Raising a lower bound a few operators at a time: 4 electrons in 3 orbitals of nitrous oxide with its N1–N2–O angle at 165°

Nitrous oxide (N₂O, SMILES [N-]=[N+]=O, with its heavy atoms numbered from the left), with its N1–N2–O angle set to 165°. Bond lengths in Å: N1–N2 1.11; N2–O 1.15. We keep 4 electrons in 3 atom-centred combinations of RHF/cc-pVDZ orbitals, and freeze the other 18. They are 1 = p(N1), 2 = p(N2), 3 = p(O).

Let a_p and b_p remove an up and a down electron from orbital p, and E_pq = a_p†a_q + b_p†b_q. Then H = Σ h_pq E_pq + ½ Σ (pq|rs) (E_pq E_rs − δ_qr E_ps) is defined by these rounded integrals, with h_pq = h_qp and (pq|rs) = (qp|rs) = (rs|pq). Any others are set to zero. That can drop small repulsion integrals. With that and the rounding, this H is only a model of the active space. Energies are in millihartree.
h11 = −1506, h22 = −1924, h33 = −1869, h12 = −198, h13 = 33, h23 = −176
(11|11) = 742, (11|22) = 415, (11|33) = 233, (22|22) = 792, (22|33) = 404, (33|33) = 812
(12|12) = 8, (23|23) = 6
(11|12) = −2, (11|13) = 11, (11|23) = −12, (22|12) = −10, (22|13) = −4, (22|23) = −9, (33|12) = −11, (33|13) = 9
(12|23) = −2

E₀ is the lowest energy of this finite-basis H for 4 electrons with total spin 0. ⟨H⟩ is linear in the moments γ_pq = ⟨E_pq⟩ and Γ(pq|rs) = ⟨E_pq E_rs⟩ − δ_qr γ_ps, the spin-free one- and two-electron reduced density matrices (RDMs). As H is real, we can take the state to be real, with γ_pq = γ_qp and Γ(pq|rs) = Γ(rs|pq) = Γ(qp|sr). Minimizing ⟨H⟩ over all values of the moments that meet a chosen set of necessary conditions is a semidefinite program, and gives a lower bound (the variational 2-RDM method, or bootstrap).

Our operators are the excitations E_pq, the triplet excitations M_pq = √6 b_p†a_q, the singlet pairs S_pq = b_q a_p + b_p a_q, the triplet pairs T_pq = √6 a_q a_p, the hole pairs S† and T†, and c_p = √2 a_p and c†. The square roots only clear fractions. Averaging a state over all directions of its spin leaves γ and Γ unchanged, so we always do so, for trial states too. Then γ and Γ determine the averages of our operators' products. Normal ordering gives
⟨E_pq†E_rs⟩ = δ_pr γ_qs + Γ(qp|rs)
⟨M_pq†M_rs⟩ = 3δ_pr γ_qs − Γ(qp|rs) − 2Γ(qs|rp)
⟨S_pq†S_rs⟩ = Γ(pr|qs) + Γ(ps|qr)
For holes, add 2δ_pq w_rs + 2δ_rs w_pq − δ_ps w_rq − δ_rq w_ps to each Γ(pq|rs), where w = δ − γ.

The N-representability conditions that we impose are:
- Sum rules, two for the number of electrons and one for the total spin: R = Σ γ_pp − 4, R_pq = Σ_r Γ(pq|rr) − 3γ_pq and V_pq = Σ_r Γ(pr|rq) are zero.
- Box bounds: 0 ≤ γ_pp ≤ 2, 0 ≤ Γ(pp|qq) ≤ 4, and any other γ is within ±1 and Γ within ±2.
- ⟨A†A⟩ ≥ 0 for each single operator A above.
- The square O†O has ⟨O†O⟩ ≥ 0 for every real combination O of the operators in a chosen basis, so that their moment matrix ⟨A†B⟩ is positive semidefinite. It has a block for each type of operator, and the constant 1 counts as type E. Complete blocks give the P (S, T), Q (S†, T†) and G (E, M) conditions. With only two holes, Q alone would already be exact.

This H is small enough to diagonalize, so we do that first. To make a trial state, we take the main kets of the exact lowest state, and optimize and round their amplitudes. This trial state, which we don't normalize, gives an upper bound. In its kets, pq creates the singlet pair a_p†b_q† + a_q†b_p†, and pp creates a_p†b_p†.
ψ = 50|12 33⟩ + 37|11 33⟩ + 33|22 33⟩ − 30|13 22⟩ + 24|11 23⟩ + 8|11 22⟩
Its energy is U ≈ −5126.677, and its correlation energy, counted from the determinant of its most occupied natural orbitals, is 32. The orbitals hold 1.14, 1.15 and 1.71 electrons. By the gap we mean U minus the lower bound, and by a gain or loss a rise or fall of the lower bound. We also solve with complete blocks beforehand, and use that bound and E₀ to judge our progress and decide when to stop.

We start with an empty basis. The bound is then −5723.

At each step we look for single operators or small groups that would rule out the current minimizer, and shortlist them, mainly by cheap estimates that use ψ. We try each candidate by solving again, and keep the one that raises the bound most per operator. Those that we show or work through are picked afterwards: the winner, and a sample that favours large gains and violations. Choices are made before rounding, and ties or very near ties are broken arbitrarily. Gains, losses and computed bounds follow from the rounded gaps, so a very small gain or loss shows as zero. Moments, matrix entries, weights and other diagnostics are each rounded from unrounded values, so they can disagree in the last digits, or show as zero when small. Numbers are computed in floating point unless they are called proved. Proved bounds are rounded outwards, and the windows between them come from the printed numbers, as do percentages. By the minimizer we mean the optimal moments, taken near their analytic centre if they aren't unique.

The dual solution is a certificate: it writes ⟨H⟩ as the bound plus nonnegative terms, such as weighted squares. A term's slack is its value in ψ, so the slacks add up to the gap and show where the bound, or ψ, falls short. In a tight certificate, an operator's square can therefore have a large weight only if the operator nearly annihilates ψ. A certificate's split into squares isn't unique, so squares that we quote in different places can come from different splits. In tables, O combines the new operators, and perhaps some already in the basis, so that its square has a negative average at the minimizer.

Step 1. The gap is 596. We try 22 candidates, and show 7.
The off-diagonal moments that lower the minimizer's energy most, relative to ψ, are γ23 = 1 (0.49 in ψ; coefficient −352 in ⟨H⟩, counting every term with this moment), γ12 = 1 (0.81 in ψ; coefficient −396 in ⟨H⟩) and Γ(11|13) = −2 (−0.27 in ψ; coefficient 22 in ⟨H⟩).
add | O | ⟨O†O⟩ | in ψ | gain
M12, M22 | M12 + 0.8 M22 | −7.7 | 0.09 | 31
M21, M32 | M21 + M32 | −12 | 0.4 | 8
T12, T13 | T12 − 0.6 T13 | −2.5 | 0.03 | 225
T12, T13, T23 | T12 − 0.4 T13 − 0.4 T23 | −2.9 | 0.18 | 309
c1, c2, c3 | c1 − c2 + 0.7 c3 | −1.8 | 0.18 | 105
c1†, c2†, c3† | c3† − 0.4 c1† + 0.4 c2† | −1.0 | 0.06 | 309
c2†, c3† | c3† + 0.6 c2† | −0.84 | 0.008 | 225
We keep T12 and T13. To see why T12 and T13 go together, note that T12|13 22⟩ = −T13|12 33⟩. These kets have amplitudes −30 and 50 in ψ, so they cancel in T12 − 0.6 T13. Its square averages to 0.025 in ψ, against 0.88 for T12 alone. The new certificate has T13 in the square of T12 − 0.8 T13, with weight 85.

Step 2. The gap is 371. We try 22 candidates, and show 7.
Terms with most slack, taking at most one from each block: 408(1 − γ12) has 79; the square of S11† with weight 112 has 47; 18(2 + Γ(23|33)) has 44.
Off the diagonal, the energy is lowered most by γ12 = 1 (0.81 in ψ; coefficient −396 in ⟨H⟩), Γ(11|13) = −2 (−0.27 in ψ; coefficient 22 in ⟨H⟩) and γ13 = −1 (−0.46 in ψ; coefficient 66 in ⟨H⟩).
The minimizer has Γ(11|23) = 2 (0.70 in ψ; coefficient −24 in ⟨H⟩), Γ(12|31) = 0.54 (−0.78 in ψ; coefficient 0 in ⟨H⟩), γ11 = 1, Γ(11|22) = 1.39, Γ(11|33) = 1.61, Γ(12|21) = 0.22 and Γ(13|31) = −0.22. For O = M21 + M31,
⟨O†O⟩ = [3γ11 − 2Γ(11|22) − Γ(12|21)] + [3γ11 − 2Γ(11|33) − Γ(13|31)] − 2[2Γ(11|23) + Γ(12|31)] = 0.00 + 0.00 − 9.08 = −9.08, against 0.24 in ψ.
Adding M21 and M31 would constrain Γ(11|23), whose box-bound term has slack 8. They gain 27.
Other candidates:
add | O | ⟨O†O⟩ | in ψ | gain
E12, E32 | E32 − 0.7 E12 | −1.6 | 0.09 | 39
M11, M31 | M31 − 0.8 M11 | −7.7 | 0.29 | 8
M12, M22, M23 | M12 + 0.8 M22 + 0.8 M23 | −19 | 1.1 | 41
M22, M31 | M31 + 0.7 M22 | −3.3 | 0.27 | 27
S11†, S22† | S11† + S22† | −8.0 | 1.9 | 16
T23 | T12 − 0.7 T23 | −1.6 | 0.19 | 84
We keep T23, which takes a triplet pair from p(N2) and p(O). Note that T13|11 33⟩ = T23|12 33⟩. These kets have amplitudes 37 and 50 in ψ, so they cancel in T13 − 0.74 T23. Its square averages to 0.38 in ψ, against 2.5 for T13 alone. The new certificate has T23 in the square of T13 − 0.93 T23 + 0.1 T12, with weight 73.

Step 3. The gap is 286.5. We try 22 candidates, and show 10.
The minimizer has Γ(12|22) = 2 (0.45 in ψ; coefficient −20 in ⟨H⟩), Γ(11|22) = 1.22, Γ(12|21) = 0.56 and Γ(22|22) = 0.44. For O = S22 − 0.9 S12,
⟨O†O⟩ = 2Γ(22|22) + 0.81[Γ(11|22) + Γ(12|21)] − 3.6Γ(12|22) = 0.88 + 1.44 − 7.20 = −4.88, against 0.51 in ψ.
Adding S12 and S22 would constrain Γ(12|22), whose box-bound term has slack 25. They gain 21.9.
Other candidates:
add | O | ⟨O†O⟩ | in ψ | gain
E12, E32 | E32 − 0.7 E12 | −1.7 | 0.09 | 40.9
M12, M13, M22, M23 | M12 + 0.8 M22 + 0.8 M23 + 0.7 M13 | −31 | 0.3 | 115.9
M21, M23 | M21 + 0.8 M23 | −5.9 | 1.4 | 43.0
M21, M32 | M21 + 0.9 M32 | −10 | 0.4 | 8.0
M32, M33 | M32 − M33 | −13 | 1.2 | 39.5
S11, S22 | S11 + 0.9 S22 | −6.5 | 2.7 | 15.8
S11†, S22† | S11† + S22† | −8.0 | 1.9 | 16.0
S12†, S23† | S23† − 0.8 S12† | −3.9 | 0.10 | 43.0
S23†, S33† | S23† + S33† | −10 | 0.1 | 43.4
We keep M12, M13, M22 and M23. The operator M23 + M13 puts an electron into the bonding combination of p(N2) and p(N1), φ2 + φ1 (where φ_p is orbital p), which already holds 1.95 electrons. So its square averages to only 0.26 in ψ, against 2.2 for M23 alone. The new certificate has M23 in the square of M13 + M22 + 0.79 M23 + 0.22 M12, with weight 3.8, and its cross terms with M23 supply −12 of the coefficient −22 of Γ(12|33) in ⟨H⟩.

Step 4. The gap is 170.6. We try 22 candidates, and show 10.
Slack in each block or other part of the certificate, leaving out any that rounds to zero: box bounds 40, single operators 87, M 14, T 30.
Terms with most slack: the square of S11† with weight 102 has 42; the square of S22† with weight 57 has 30.
Off the diagonal, the energy is lowered most by Γ(11|13) = −2 (−0.27 in ψ; coefficient 22 in ⟨H⟩), γ12 = 0.88 (0.81 in ψ; coefficient −396 in ⟨H⟩), Γ(12|12) = −2 (0.23 in ψ; coefficient 8 in ⟨H⟩) and Γ(23|23) = −2 (0.06 in ψ; coefficient 6 in ⟨H⟩).
The minimizer has Γ(13|33) = 1.06 (−0.42 in ψ; coefficient 18 in ⟨H⟩), γ33 = 1.78, Γ(11|33) = 1.78, Γ(13|31) = −0.56 and Γ(33|33) = 1.56. For O = M33 + 0.8 M13,
⟨O†O⟩ = [3γ33 − 3Γ(33|33)] + 0.64[3γ33 − 2Γ(11|33) − Γ(13|31)] − 4.8Γ(13|33) = 0.66 + 1.50 − 5.09 = −2.93, against 4.2 in ψ.
Adding M33 gains 5.1.
Other candidates:
add | O | ⟨O†O⟩ | in ψ | gain
E11, E12, E13 | E11 + 0.8 E13 − 0.6 E12 | −4.7 | 0.31 | 28.9
E11, E13 | E11 + E13 | −2.7 | 1.2 | 5.5
E23, E32 | E32 + 0.9 E23 | −2.7 | 1.3 | 9.5
M21 | M21 − 0.9 M12 | −10 | 3.3 | 50.5
M31 | M31 + 0.5 M22 | −0.81 | 0.12 | 2.6
M32 | M32 − 0.9 M23 | −8.2 | 2.7 | 13.3
S11, S22 | S11 + 0.9 S22 | −6.5 | 2.7 | 15.8
S11†, S13†, S22† | S11† + 0.8 S22† + 0.6 S13† | −11 | 2.5 | 23.6
S11†, S22† | S11† + S22† | −8.0 | 1.9 | 16.0
We keep M21, which moves an electron from p(N1) to p(N2) and flips its spin. Note that M21|11 33⟩ = M22|12 33⟩. These kets have amplitudes 37 and 50 in ψ, so they cancel in M21 − 0.74 M22. Its square averages to 0.51 in ψ, against 1.1 for M21 alone. The new certificate has M21 in the square of M21 − 0.51 M22 − 0.03 M12 + …, with weight 47, and its cross terms with M21 supply −144 of the coefficient −396 of γ12 in ⟨H⟩.

Step 5. The gap is 120.1. We try 22 candidates, and show 9.
Slack by part: box bounds 19, single operators 37, M 40, T 24.
Terms with most slack: the square of M21 + 0.47 M12 − 0.28 M22 − 0.04 M23 + … with weight 37 has 25; the square of S11† with weight 53 has 22; the square of T23 − 0.79 T13 − 0.31 T12 with weight 55 has 16.
Off the diagonal, the energy is lowered most by Γ(11|13) = −2 (−0.27 in ψ; coefficient 22 in ⟨H⟩), γ23 = 0.57 (0.49 in ψ; coefficient −352 in ⟨H⟩), Γ(22|23) = 1.01 (0.32 in ψ; coefficient −18 in ⟨H⟩) and Γ(23|23) = −2 (0.06 in ψ; coefficient 6 in ⟨H⟩).
The minimizer has Γ(11|23) = 1.06 (0.70 in ψ; coefficient −24 in ⟨H⟩), Γ(11|22) = 1.40 (1.07 in ψ), γ11 = 1.20, Γ(11|33) = 1.79, Γ(12|21) = 0.19, Γ(12|31) = −0.64 and Γ(13|31) = −0.58. For O = M21 + M31,
⟨O†O⟩ = [3γ11 − 2Γ(11|22) − Γ(12|21)] + [3γ11 − 2Γ(11|33) − Γ(13|31)] − 2[2Γ(11|23) + Γ(12|31)] = 0.61 + 0.60 − 2.96 = −1.75, against 0.24 in ψ.
Adding M31 gains 33.4.
Other candidates:
add | O | ⟨O†O⟩ | in ψ | gain
E23, E32 | E32 + 0.9 E23 | −2.2 | 1.3 | 7.4
M11 | M13 − 0.9 M11 | −4.0 | 4.7 | 51.2
M32 | M32 − 0.9 M23 | −8.7 | 2.7 | 67.0
S11, S12, S13 | S11 + 0.9 S13 − 0.4 S12 | −6.9 | 0.44 | 20.4
S22, S33 | S22 + 0.8 S33 | −4.0 | 3.1 | 7.8
S12†, S22† | S22† + 0.5 S12† | −0.49 | 0.055 | 31.1
S22†, S33† | S22† + S33† | −8.0 | 0.77 | 12.0
S23†, S33† | S33† + 0.9 S23† | −3.0 | 0.07 | 37.0
We keep M32, which moves an electron from p(N2) to p(O) and flips its spin. The operator M32 + 0.6 M22 puts an electron into the bonding combination of p(O) and p(N2), φ3 + 0.6φ2, which already holds 1.99 electrons. So its square averages to only 0.023 in ψ, against 0.55 for M32 alone. The new certificate has M32 in the square of M32 − 0.7 M12 + 0.34 M22 − 0.025 M23 + …, with weight 40, and its cross terms with M32 supply all of the coefficient 6 of Γ(23|23) in ⟨H⟩.

Step 6. The gap is 53.1. We try 22 candidates, and show 9.
Slack by part: box bounds 7, single operators 19, M 19, T 8.
Terms with most slack: the square of M12 − 0.6 M32 + 0.3 M22 + 0.09 M23 + … with weight 75 has 14; the square of S11† with weight 32 has 14.
Off the diagonal, the energy is lowered most by Γ(11|13) = −2 (−0.27 in ψ; coefficient 22 in ⟨H⟩), γ23 = 0.57 (0.49 in ψ; coefficient −352 in ⟨H⟩) and Γ(11|23) = 0.93 (0.70 in ψ; coefficient −24 in ⟨H⟩).
The minimizer has Γ(11|13) = −2 (−0.27 in ψ; coefficient 22 in ⟨H⟩), Γ(13|33) = 1.27 (−0.42 in ψ; coefficient 18 in ⟨H⟩), γ11 = 1.18, γ13 = −0.53, γ33 = 1.56, Γ(11|11) = 0.37, Γ(11|33) = 1.82, Γ(13|31) = −0.40 and Γ(33|33) = 1.11. For O = M31 − 0.6 M11 + 0.6 M33,
⟨O†O⟩ = [3γ11 − 2Γ(11|33) − Γ(13|31)] + 0.36[3γ11 − 3Γ(11|11)] + 0.36[3γ33 − 3Γ(33|33)] + 3.6Γ(11|13) + 1.2[3γ13 − 3Γ(13|33)] + 0.72[Γ(11|33) + 2Γ(13|31)] = 0.30 + 0.87 + 0.49 − 7.20 − 6.48 + 0.73 = −11.29, against 0.6 in ψ.
Adding M11, M31 and M33 gains 47.6, and separately they gain 19.1, 32.4 and 19.1.
Other candidates:
add | O | ⟨O†O⟩ | in ψ | gain
E11, E13 | E13 + 0.9 E11 | −2.1 | 1.0 | 4.8
E11, E13, E33 | E11 + E13 − 0.6 E33 | −5.1 | 0.57 | 6.7
E11, E31 | E31 + 0.8 E11 | −1.4 | 1.1 | 3.6
M11 | M13 − 0.9 M11 | −4.5 | 4.7 | 19.1
M11, M31 | M31 − 0.8 M11 | −7.7 | 0.29 | 47.6
M31 | M31 + 0.8 M21 | −0.91 | 0.090 | 32.4
S13, S33 | S13 − 0.9 S33 | −1.4 | 5.0 | 1.5
S13†, S33† | S33† − 0.9 S13† | −6.0 | 0.14 | 7.2
We keep M31, which moves an electron from p(N1) to p(O) and flips its spin. The operator M31 + 0.6 M21 puts an electron into the bonding combination of p(O) and p(N2), φ3 + 0.6φ2, which already holds 1.99 electrons. So its square averages to only 0.025 in ψ, against 0.37 for M31 alone. The new certificate has M31 in the square of M31 + 0.68 M21 − 0.37 M32 + 0.29 M12 + …, with weight 60, and its cross terms with M31 supply −135 of the coefficient −396 of γ12 in ⟨H⟩.

Step 7. The gap is 20.68. We try 22 candidates, and show 7.
The minimizer has Γ(11|13) = −2 (−0.27 in ψ; coefficient 22 in ⟨H⟩), γ11 = 1.17, γ13 = −0.50, γ33 = 1.65, Γ(11|11) = 0.48 and Γ(13|31) = −0.60. For O = E13 + 0.9 E11,
⟨O†O⟩ = [γ33 + Γ(13|31)] + 0.81[γ11 + Γ(11|11)] + 1.8[γ13 + Γ(11|13)] = 1.05 + 1.34 − 4.50 = −2.11, against 1.0 in ψ.
Adding E11 and E13 gains 4.75.
Other candidates:
add | O | ⟨O†O⟩ | in ψ | gain
E11, E13, E33 | E11 + E13 − 0.6 E33 | −5.0 | 0.57 | 6.36
M11 | M31 − 0.9 M11 | −8.7 | 0.46 | 15.15
M33 | M31 + 0.9 M33 | −8.2 | 0.80 | 15.15
S11, S13 | S11 + S13 | −5.8 | 1.1 | 5.80
S11†, S13† | S11† + S13† | −5.3 | 1.5 | 5.29
S11†, S13†, S33† | S13† − 0.8 S33† + 0.7 S11† | −9.4 | 0.83 | 20.46
We keep M11, which flips the spin in p(N1). The operator M11 + M21 puts an electron into the bonding combination of p(N1) and p(N2), φ1 + φ2, which already holds 1.95 electrons. So its square averages to only 0.12 in ψ, against 1.9 for M11 alone. The new certificate has M11 in the square of M12 + 0.85 M31 − 0.83 M13 − 0.71 M11 − 0.27 M21 + …, with weight 40, and its cross terms with M11 supply −170 of the coefficient −396 of γ12 in ⟨H⟩.

Step 8. The gap is 5.53. We try 12 candidates, and show 8.
Terms with most slack: the square of M32 + 0.93 M12 − 0.84 M13 + 0.69 M21 + … with weight 30 has 2.9; the square of S33† with weight 84 has 2.1.
Off the diagonal, the energy is lowered most by γ23 = 0.507 (0.493 in ψ; coefficient −352 in ⟨H⟩), γ13 = −0.484 (−0.464 in ψ; coefficient 66 in ⟨H⟩) and Γ(11|23) = 0.729 (0.699 in ψ; coefficient −24 in ⟨H⟩).
The minimizer has Γ(33|33) = 1.35 (1.42 in ψ). For A = S33† and B = S23†,
⟨A†A⟩ = 4 − 4γ33 + 2Γ(33|33) = 0
⟨A†B⟩ = −2γ23 + 2Γ(23|33) = −0.098, ⟨B†B⟩ = 2 − γ22 − γ33 + Γ(22|33) + Γ(23|32) = 0.28
So O = A + 0.3B has ⟨O†O⟩ = −0.034, against 0.0002 in ψ.
Adding S23† and S33† gains 4.93.
Other candidates:
add | O | ⟨O†O⟩ | in ψ | gain
S11†, S12†, S33† | S33† + 0.5 S11† + 0.5 S12† | −0.075 | 0.0001 | 5.48
S11†, S22† | S11† − 0.9 S22† | −0.024 | <0.0001 | 0.41
S11†, S33† | S33† − 0.2 S11† | −0.024 | 0.0007 | 2.80
S12†, S22†, S33† | S33† + 0.7 S12† + 0.7 S22† | −0.11 | <0.001 | 5.44
S12†, S33† | S33† + 0.2 S12† | −0.040 | 0.0015 | 5.44
S13†, S33† | S33† − 0.3 S13† | −0.038 | 0.0004 | 5.07
S22†, S33† | S33† − 0.2 S22† | −0.023 | 0.0001 | 2.55
We keep S12† and S33†. Note that S33†|11 22⟩ = −S12†|12 33⟩. These kets have amplitudes 8 and 50 in ψ, so they cancel in S33† + 0.16 S12†. Its square averages to 0 in ψ, against 0.024 for S33† alone. The new certificate has S12† in the square of S33† + 0.17 S12†, with weight 211.

With 13 operators added, the bound is −5126.769 and the gap is 0.092. We stop here, because little is left to gain in this way.

Gains from completing one block: E → 0.038; M → 0.000; S → 0.000; S† → 0.043; T† → 0.000.
Completing every block, which gives all of P, Q and G, would leave a gap of 0.049. Adding the T1 and T2 conditions as well, ⟨O†O + OO†⟩ ≥ 0 for every cubic O, would leave 0.049.

To see which of the first 7 choices still matter, we take each out of the final basis in turn:
operators | gain when added | loss if removed now
T12, T13 | 225 | 0.000
T23 | 84 | 0.000
M12, M13, M22, M23 | 115.9 | 225.5
M21 | 50.5 | 106.2
M32 | 67.0 | 16.64
M31 | 32.4 | 24.70
M11 | 15.15 | 12.93

For a proof in whole numbers, we take the conditions that we chose, and leave out operators or split blocks wherever that loses little. We then search for whole numbers near their sum-of-squares certificate for 400⟨H⟩, by lattice reduction and simulated annealing, having found nothing good enough for 10⟨H⟩, 20⟨H⟩, 40⟨H⟩ or 100⟨H⟩. Each Gram matrix Z below is given by its lower triangle. It is positive semidefinite, since in Gaussian elimination every pivot is positive, and so Σ Z_AB ⟨A†B⟩ ≥ 0.

M21: 45300
M22: −24654 40426
M12: −533 15541 37042
M32: 7390 18918 3895 24302
M31: 8949 −18056 −2742 −13541 15845
M13: 2742 −5629 −20858 2584 0 12876
M11: 385 8954 −10565 13439 −8962 8695 12359
M23: 21790 −17718 −7123 −400 6892 4561 70 12219
Pivots: 45300, 27008, 28424, 780, 143, 0.74, 0.09, 0.06

S33†: 84257
S12†: 14214 2398
Pivots: 84257, 0.12

Sum rules: −427222 R + 131097 R11 − 44720 R12 + 52170 R13 + 215097 R22 − 30218 R23 + 19545 R33 + 54380 V11 − 17960 V12 − 44970 V13 + 64580 V22 + 30218 V23 − 25659 V33
Subtract the averages of all these from 400⟨H⟩. For example, these coefficients of 400⟨H⟩ split as follows:
γ12: −158400 = −292560 (M) + 134160 (sum rules)
γ13: 26400 = 182910 (M) − 156510 (sum rules)
γ23: −140800 = −231456 (M) + 90654 (sum rules) + 2 (remainder)
Γ(11|13): 8800 = 1602 (M) + 7200 (sum rules) − 2 (remainder)
Γ(11|23): −9600 = 20618 (M) − 30218 (sum rules)
Γ(12|22): −8000 = 54678 (M) − 62680 (sum rules) + 2 (remainder)
Γ(12|33): −8800 = 35920 (M) − 44720 (sum rules)
Γ(13|22): −3200 = −55370 (M) + 52170 (sum rules)
Γ(13|33): 7200 = 7200 (sum rules)
Γ(22|23): −7200 = −7200 (M)
The remainder is −2050712 − γ11 + γ22 + 2γ23 − 2Γ(11|13) + 2Γ(12|12) + 2Γ(12|22) + 2Γ(12|32) + Γ(22|22), which by the box bounds is at least −2050732.
So E₀ ≥ −2050732/400. The computed bound was −5126.769, so this shorter proof gives up 0.061.

With the trial state, we have proved −5126.830 ≤ E₀ ≤ −5126.676, a window of 0.154, or 0.48% of ψ's correlation energy. Our earlier diagonalization gave E₀ ≈ −5126.726, so the lower bound is off by 0.104 and the upper by 0.050.